Free energy of a sixteen-vertex model on the square lattice

Each edge of the infinite square lattice is empty (0) or carries a bond (1). A vertex has Boltzmann weight 1 with no bond or one bond; 2 with three bonds; and is otherwise forbidden. Bound κ = lim Z^(1/N), where Z sums these weights on a rectangle of N vertices, with the outgoing edges free. The free energy per vertex is −kT ln κ.

Bounds are rounded outwards (lower ones down, upper ones up), and the gaps between them come from the printed numbers.

Let λₙ and μₙ be the growth factors of Z per row on an open strip and on a cylinder, with rows of n vertices. Building Z column by column instead uses a matrix S that is symmetric, because the weights are mirror symmetric. Rayleigh's principle for S, with half of a strip as trial vector, gives κ^(n−m) ≥ λₙ/λₘ for even m < n, and tr Sⁿ gives κⁿ ≤ μₙ for even n (Calkin–Wilf).

Each growth factor is the top eigenvalue of a transfer matrix T, in which a row stands for the n edges that lead to the next. Rows equivalent under spatial symmetry form one class. Entry (i, j) sums the weights of all rows of class j that can follow one of class i. Rows that are forbidden, or that nothing can follow, are left out.

With no vertices a row is one free edge, so λ₀ = 2.
Strip of 1, on 0, 1: T = [3 3; 3 4], so λ₁ = (7 + √37)/2 ≈ 6.5414.
Strip of 2, on 00, 01, 11: T = [5 8 5; 4 11 6; 5 12 8] has the characteristic factor x³ − 24x² + 54x − 29, so λ₂ ≈ 21.557.
Cylinder of 2, joined both ways round, on 00, 01, 11: T = [3 2 5; 1 9 0; 5 0 8] has the characteristic factor x³ − 20x² + 96x + 25, so μ₂ ≈ 11.340.
Strip of 3, on 000, 001, 010, 011, 101, 111: T = [8 14 6 12 5 9; 7 15 6 17 8 10; 6 12 8 20 9 8; 6 17 10 20 10 12; 5 16 9 20 12 12; 9 20 8 24 12 16] maps (22, 26, 26, 31, 31, 37) to (1556, 1845, 1847, 2208, 2196, 2634), so 1556/22 ≤ λ₃ ≤ 2208/31. Numerically, λ₃ ≈ 71.057.
Cylinder of 3, on 000, 001, 011, 111: T = [4 12 3 9; 4 6 21 0; 1 21 4 12; 9 0 36 0] maps (11, 12, 15, 18) to (395, 431, 539, 639), so 639/18 ≤ μ₃ ≤ 539/15. Numerically, μ₃ ≈ 35.837.
Strip of 4, on 0000, 0001, 0010, 0011, 0101, 0110, 0111, 1001, 1011, 1111: T = [13 22 20 22 16 8 20 10 14 17; 11 26 19 21 19 10 29 14 22 18; 10 19 22 26 20 12 30 7 31 12; 11 21 26 37 26 12 28 10 34 20; 8 19 20 26 33 18 32 12 38 16; 8 20 24 24 36 20 32 17 24 20; 10 29 30 28 32 16 44 18 36 24; 10 28 14 20 24 17 36 20 32 20; 7 22 31 34 38 12 36 16 44 24; 17 36 24 40 32 20 48 20 48 32] maps (22, 26, 26, 31, 31, 31, 37, 31, 37, 44) to (5120, 6075, 6086, 7273, 7243, 7279, 8684, 7219, 8648, 10366), so 5120/22 ≤ λ₄ ≤ 10366/44. Numerically, λ₄ ≈ 234.21.
Cylinder of 4, on 0000, 0001, 0011, 0101, 0111, 1111: T = [7 20 24 10 4 17; 5 25 14 5 45 0; 6 14 45 20 8 20; 5 10 40 25 16 16; 1 45 8 8 72 0; 17 0 80 32 0 32] maps (27, 30, 38, 38, 43, 55) to (3188, 3542, 4496, 4473, 5081, 6475), so 4473/38 ≤ μ₄ ≤ 4496/38. Numerically, μ₄ ≈ 118.07.

Each eigenvalue lies between a Rayleigh quotient and the largest ratio (Tv)ᵢ/vᵢ of a positive vector (Collatz–Wielandt), and what follows uses those enclosures unrounded, or the exact values. The table takes the best m, and gives the least gap so far in ln κ over the estimated entropy, Δ ≈ 0.705 per vertex.
n | m | κ ≥ | κ ≤ | gap/Δ | time
1 | 0 | 3.2706 | – | – | <0.01 s
2 | 0 | 3.2830 | 3.3675 | 3.6% | <0.01 s
3 | 2 | 3.2961 | – | 3.0% | <0.01 s
4 | 2 | 3.29615 | 3.29638 | 0.0099% | <0.01 s
5 | 4 | 3.29617 | – | 0.0090% | <0.01 s
6 | 4 | 3.29617103 | 3.29617200 | 4.2×10⁻⁵% | <0.01 s
7 | 6 | 3.29617111 | – | 3.8×10⁻⁵% | <0.01 s
8 | 6 | 3.2961711125 | 3.2961711185 | 2.6×10⁻⁷% | <0.01 s

The trial vector may also weight the states 0, 1 along each side of the strip: (5, 6) lifts √(λ₂/λ₀) from 3.2830984 to 3.2961671, and (5, 6) lifts √(λ₄/λ₂) from 3.296158062 to 3.296171104.

Altogether 1.1927615258 ≤ ln κ ≤ 1.1927615278. With all weights raised to the powers 1 ∓ 0.0001, μ₈ gives κ ≤ 3.2960104922 and κ ≤ 3.2963317595. As ln κ is convex in that power, chords to κ ≥ 3.2961711125 bound its slope, the mean log weight per vertex: 0.487305 ≤ ⟨ln w⟩ ≤ 0.487363. So the entropy has 0.705398 ≤ ln κ − ⟨ln w⟩ ≤ 0.705457.